Young-diagram inequalities for the SU(4) isosceles triangular tube

For each n ∈ ℤ, the sites aₙ, bₙ and cₙ have four states (colours), P swaps two sites, and

H = Σₙ [4 [P(aₙ, aₙ₊₁) + P(bₙ, bₙ₊₁) + P(cₙ, cₙ₊₁)] − 8 [P(aₙ, bₙ) + P(bₙ, cₙ)] + P(aₙ, cₙ)].

Bound the ground-state energy per cell, e, in exact rationals.

Bounds and percentage ranges are rounded outwards (lower ends down, upper ends up). The gap and percentages come from the printed bounds.

Averaged over n, let x = ⟨P(aₙ, aₙ₊₁) + P(cₙ, cₙ₊₁)⟩/2, y = ⟨P(bₙ, bₙ₊₁)⟩, z = ⟨P(aₙ, bₙ) + P(bₙ, cₙ)⟩/2 and u = ⟨P(aₙ, cₙ)⟩, so that e = 8x + 4y − 16z + u. A block here is two groups of sites, with one coupling inside each and one between them. The sum P(A) of all swaps in a group equals Σ(column − row) over the boxes of its Young diagram, which has at most four rows and is written by row lengths. The swaps across are P(A; B) = P(A ∪ B) − P(A) − P(B), and α⊗β → γ gives the diagrams of A, B and A ∪ B. A block's lowest level, averaged over its images under the lattice's symmetries, is a linear inequality on the means, and a linear program combines these.

Single bonds give x ≥ −1, y ≥ −1, z ≤ 1 and u ≥ −1, so e ≥ −8 − 4 − 16 − 1 = −29.

Blocks of three sites:
- −2P(a₁, c₁; b₁) + P(a₁, c₁) is least for [11]⊗[1] → [21], at −2(0 + 1) + (−1) = −3, tied with [2]⊗[1] → [3], so −4z + u ≥ −3 (the last optimum had −5).
Then e = 8x + 4y − 12z + (−4z + u) ≥ −8 − 4 − 12 − 3 = −27. An optimal point is x = −1, y = −1, z = 1, u = 1. Such blocks of four, five or six gain nothing in x, y, z and u alone.

All two-group blocks of up to six among seven consecutive sites (ordered a₁, b₁, c₁, a₂, …), with 10 unknowns, stay at −27.

From above, take products of antisymmetrized blocks. A swap is −1 inside one, and between blocks its mean is the chance of equal colours. Periods of 1, 2, 3 and 4 cells were searched.
- Single sites, repeated every two cells: give colour 1 to a₁, b₁, c₁ and colour 2 to a₂, b₂, c₂. Then x = 0, y = 0, z = 1 and u = 1, so e ≤ −15.
- Pairs: nothing lower was found.
- Up to four sites: nothing lower was found.

Numerically, weighted clusters of 8 sites certify e ≥ −22.050 (3 s for the best cluster tried), and a matrix-product state of bond dimension 32 certifies e ≤ −19.941 (17 s). The gap between the rational bounds −27 and −15 is 12.0, about 63% of the best upper bound's depth below the infinite-temperature energy of −0.75. By the numerical bounds, the rational lower bound's own error is 41 to 59% of that gap.

The matrix-product state has x = −0.55763, y = −0.43713, z = 0.90536 and u = 0.75338 (uncertified). Its excess over −27, which includes its own error, is the sum of each inequality's slack times its multiplier:

inequality | slack | multiplier | product
x ≥ −1 | 0.44237 | 8 | 3.5390
y ≥ −1 | 0.56287 | 4 | 2.2515
z ≤ 1 | 0.09464 | 12 | 1.1357
−4z + u ≥ −3 | 0.13194 | 1 | 0.1319

These products, from the rounded means, add up to 7.0581.

With coupling J on the u bonds, e = 8x + 4y − 16z + Ju. The inequalities above give:

J | optimal x, y, z, u | e ≥
0 to 4 | −1, −1, 1, 1 | −28 + J
4 to 32 | −1, −1, 1/2, −1 | −20 − J